Weighted clusters for the spin-1/2 Heisenberg model in a field on a modulated simple cubic lattice, J = (1, 0.5, 0.5, 0.6), h = 1.2

Spins 1/2 sit on an infinite simple cubic lattice with a periodic pattern of couplings. Its 3D cell has two sites (A1, A2), and A2(0,1,0) is A2 shifted by (0,1,0) cells. Each cell's six bonds form four classes of equivalent bonds:
class 1, J₁ = 1: A1–A2 (making dimers)
class 2, J₂ = 0.5: A1–A2(0,1,0), A1–A2(−1,0,−1) (making chains)
class 3, J₃ = 0.5: A1–A2(0,0,−1), A1–A2(−1,1,0) (making chains)
class 4, J₄ = 0.6: A1–A2(−1,1,−1) (making dimers)
At these couplings classes 2 and 3 are also equivalent to each other, but only symmetries that keep each class are used.
H = Σ J Sᵢ·Sⱼ − h Σ Sᶻᵢ counts each bond once, with h = 1.2 and ħ = 1. Bound the ground-state energy per site, e.

Bounds are rounded outwards (lower ones down, upper ones up). Unless stated otherwise, gaps and percentages come from the printed numbers.

Let c₁, c₂, c₃, c₄ be the means of ⟨S·S⟩ over each class and m that of ⟨Sᶻ⟩ over the sites. Then e = 0.5 c₁ + 0.5 c₂ + 0.5 c₃ + 0.3 c₄ − 1.2 m. Let each bond take the field (1/3)|J| from each end. One bond splits by its total Sᶻ, with levels −0.75, 0.25, −1/12, 7/12 in class 1; −0.375, 0.125, −1/24, 7/24 in classes 2 and 3; −0.45, 0.15, −0.05, 0.35 in class 4. Term by term, e ≥ −(1/2) × 0.75 − 2 × 0.375 − (1/2) × 0.45 = −1.3500.

Any state bounds e from above. These repeat a unit along the given cell vectors, perhaps with commuting or disjoint gates on top, so that interval arithmetic can evaluate them on the infinite lattice.
optimized unit | repeated by | e ≤
two unentangled spins | (1,0,0) (0,1,0) (0,0,1) | −0.55 + 10⁻⁶
two spins with 6 commuting gates exp(−iθSᶻSᶻ), one a bond, in local axes | (1,0,0) (0,1,0) (0,0,1) | −0.6218
one 16-site cluster | (2,−1,0) (1,0,2) (0,2,0) | −0.6024
one 16-site cluster joined by four 4-site gates | (2,−1,0) (1,0,2) (0,2,0) | −0.6169

For Anderson's cluster bound, spread one cell's total couplings, 1 for c₁, 1 for c₂, 1 for c₃, 0.6 for c₄ and −2.4 for m, over the matching terms in a cluster, to make an operator W. Averaged over its symmetry copies, ⟨W⟩ = 2e in the ground state, so e ≥ λ/2 for its lowest eigenvalue λ. The weights can be tuned, and other terms added with weights that cancel over equivalent places, since neither changes that average. These are five of 38 clusters tried with tuned weights, each the best trade-off of bound and simplicity in its size range, except IV, picked as a weaker contrast:
I, a square with four of its 16 neighbours: A1, A2, A1(0,−1,0), A2(−1,0,−1), A1(0,0,1), A2(0,0,−1), A1(1,−1,0), A2(−1,1,0)
II, A1 with its six neighbours and three further sites: A1, A2(−1,1,−1), A2, A1(−1,1,−1), A2(0,0,−1), A2(−1,1,0), A2(0,1,0), A2(−1,0,−1), A1(0,−1,0), A1(1,0,1)
III, a class-4 bond with its ten neighbours: A1, A2(−1,1,−1), A2, A1(−1,1,−1), A1(0,0,−1), A2(0,0,−1), A1(−1,1,0), A2(−1,1,0), A1(0,1,0), A2(0,1,0), A1(−1,0,−1), A2(−1,0,−1)
IV, a class-1 bond with its ten neighbours: A1, A2, A1(1,−1,1), A2(−1,1,−1), A1(0,−1,0), A2(0,1,0), A1(1,0,1), A2(−1,0,−1), A1(0,0,1), A2(0,0,−1), A1(1,−1,0), A2(−1,1,0)
V, a class-4 bond with its ten neighbours and two further sites: A1, A2(−1,1,−1), A2, A1(−1,1,−1), A1(1,−1,1), A2(−2,2,−2), A1(0,0,−1), A2(0,0,−1), A1(−1,1,0), A2(−1,1,0), A1(0,1,0), A2(0,1,0), A1(−1,0,−1), A2(−1,0,−1)

The table has certified lower bounds on e, with the number of free weights in brackets. The gap is from a row's best bound to the best trial state's energy, relative to that energy's magnitude, 0.6218.
cluster | sites | bonds by class | equal weights | tuned weights | added pair terms | added three-site terms | gap | seconds
I | 8 | 1+2+4+3 | −0.8455 | −0.7603 (3) | −0.7591 (5) | −0.7571 (9) | 22% | 0.8
II | 10 | 2+4+2+3 | −0.8724 | −0.6909 (9) | −0.6814 (25) | −0.6784 (63) | 9.1% | 6
III | 12 | 6+4+4+1 | −0.7976 | −0.6777 (5) | −0.6688 (13) | −0.6660 (33) | 7.1% | 8
IV | 12 | 1+4+4+6 | −0.8777 | −0.6818 (5) | −0.6731 (13) | −0.6699 (33) | 7.7% | 5
V | 14 | 6+4+4+3 | −0.7623 | −0.6761 (7) | −0.6667 (19) | not run | 7.2% | 8
On III, tuned weights close 68% of the gap from −0.7976, added pair terms 5.1% and added three-site terms 1.6%.

Number the sites of III from 1 to 12. Each row's terms share its weight evenly.
for | terms | equal weight | mean in a ground state of that W | tuned weight
c₁ | 1–3, 2–4 | 1/3 | −0.138 | 0.77
c₁ | 5–6, 7–8 | 1/3 | −0.167 | 0.11
c₁ | 9–10, 11–12 | 1/3 | −0.167 | 0.12
c₂ | 1–10, 1–12, 2–9, 2–11 | 1 | −0.304 | 1
c₃ | 1–6, 1–8, 2–5, 2–7 | 1 | −0.304 | 1
c₄ | 1–2 | 0.6 | −0.382 | 0.6
m | 1, 2 | −0.4 | −0.069 | −1.42
m | 3, 4 | −0.4 | 0.474 | −0.25
m | 5, 6, 7, 8 | −0.8 | 0.274 | −0.37
m | 9, 10, 11, 12 | −0.8 | 0.274 | −0.36
Equal weights let m be −0.069 on site 1 but 0.474 on the equivalent site 3. Tuning gives these two terms the weights −0.71 and −0.13, and both means become 0.125 in a mixture of the tuned W's lowest states. For total Sᶻ = −1, 0, 1, 2, 3, W's lowest levels are −1.2587, −1.3254, −1.3554, −1.3553, −1.3232, and no other sector goes below the least of them. With these rounded weights, interval Cholesky factorization proves W ≥ −1.3554, so e ≥ −0.6777.

That optimum still tells apart operators that the lattice makes equivalent. Added terms equalize the sets (a), (b) and (c) in turn, each the best of up to four tried, using four of the eight further free weights.
set | added terms | mean just before its turn | weight
(a) | SˣSˣ + SʸSʸ on 1–9, 1–11, 2–10, 2–12 | 0.191 | −0.3
(a) | SˣSˣ + SʸSʸ on 3–10, 3–12, 4–9, 4–11 | 0.231 | 0.3
(b) | Sᶻ₁Sᶻ₃, Sᶻ₂Sᶻ₄ | −0.069 | −0.78
(b) | Sᶻ₅Sᶻ₆, Sᶻ₇Sᶻ₈ | −0.056 | 0.39
(b) | Sᶻ₉Sᶻ₁₀, Sᶻ₁₁Sᶻ₁₂ | −0.059 | 0.39
(c) | SˣSˣ + SʸSʸ on 1–5, 1–7, 2–6, 2–8 | 0.191 | −0.3
(c) | SˣSˣ + SʸSʸ on 3–6, 3–8, 4–5, 4–7 | 0.239 | 0.3
The ten earlier weights are now 1.12, −0.06, −0.06, 1, 1, 0.6, −1.41, −0.19, −0.4, −0.4. With this rounding, W ≥ −1.3381, so e ≥ −0.6691, a gain of 0.0086. With unrounded weights, the three steps bring 37.5%, 22.6% and 39.9% of the gain. The table's −0.6688 comes from a separate certificate, with all 13 free weights tuned to seven decimals.

The best lower bound is the table's entry for III with added three-site terms, whose certificate isn't printed. So −0.6660 ≤ e ≤ −0.6218, which is 0.0718 to 0.1160 below the unentangled state's −0.55. Diagonalizing 16 sites with periods (2,−1,1) (1,1,0) (0,2,2) gives an uncertified −0.6552.
uncertified mean | optimum of cluster III | best trial state | difference × coefficient in e
c₁ | −0.3448 | −0.3165 | 0.0142
c₂ | −0.2647 | −0.2286 | 0.0181
c₃ | −0.2647 | −0.2286 | 0.0181
c₄ | −0.2813 | −0.2423 | 0.0117
m | 0.1203 | 0.1353 | −0.0180
The last column adds up to 0.0441, which differs from cluster III's gap of 0.0442 owing to rounding.

Retuning cluster III, without added terms, at other values of h gives these bounds, beside some of its uncertified means:
h | e ≥ | m
0.45 | −0.6172 | 0.04
0.7 | −0.6308 | 0.07
0.95 | −0.6514 | 0.09
1.45 | −0.7141 | 0.17
1.7 | −0.7560 | 0.18
2.2 | −0.8664 | 0.25
Used as a trial state at another h, the original ground state has energy e + (−m)(h − 1.2), which can't be below that row's bound. Since e ≤ −0.6218, h = 2.2 gives m ≤ (−0.8664 + 0.6218)/(−1) ≤ 0.245 and h = 0.45 gives m ≥ (−0.6172 + 0.6218)/0.75 ≥ 0.006.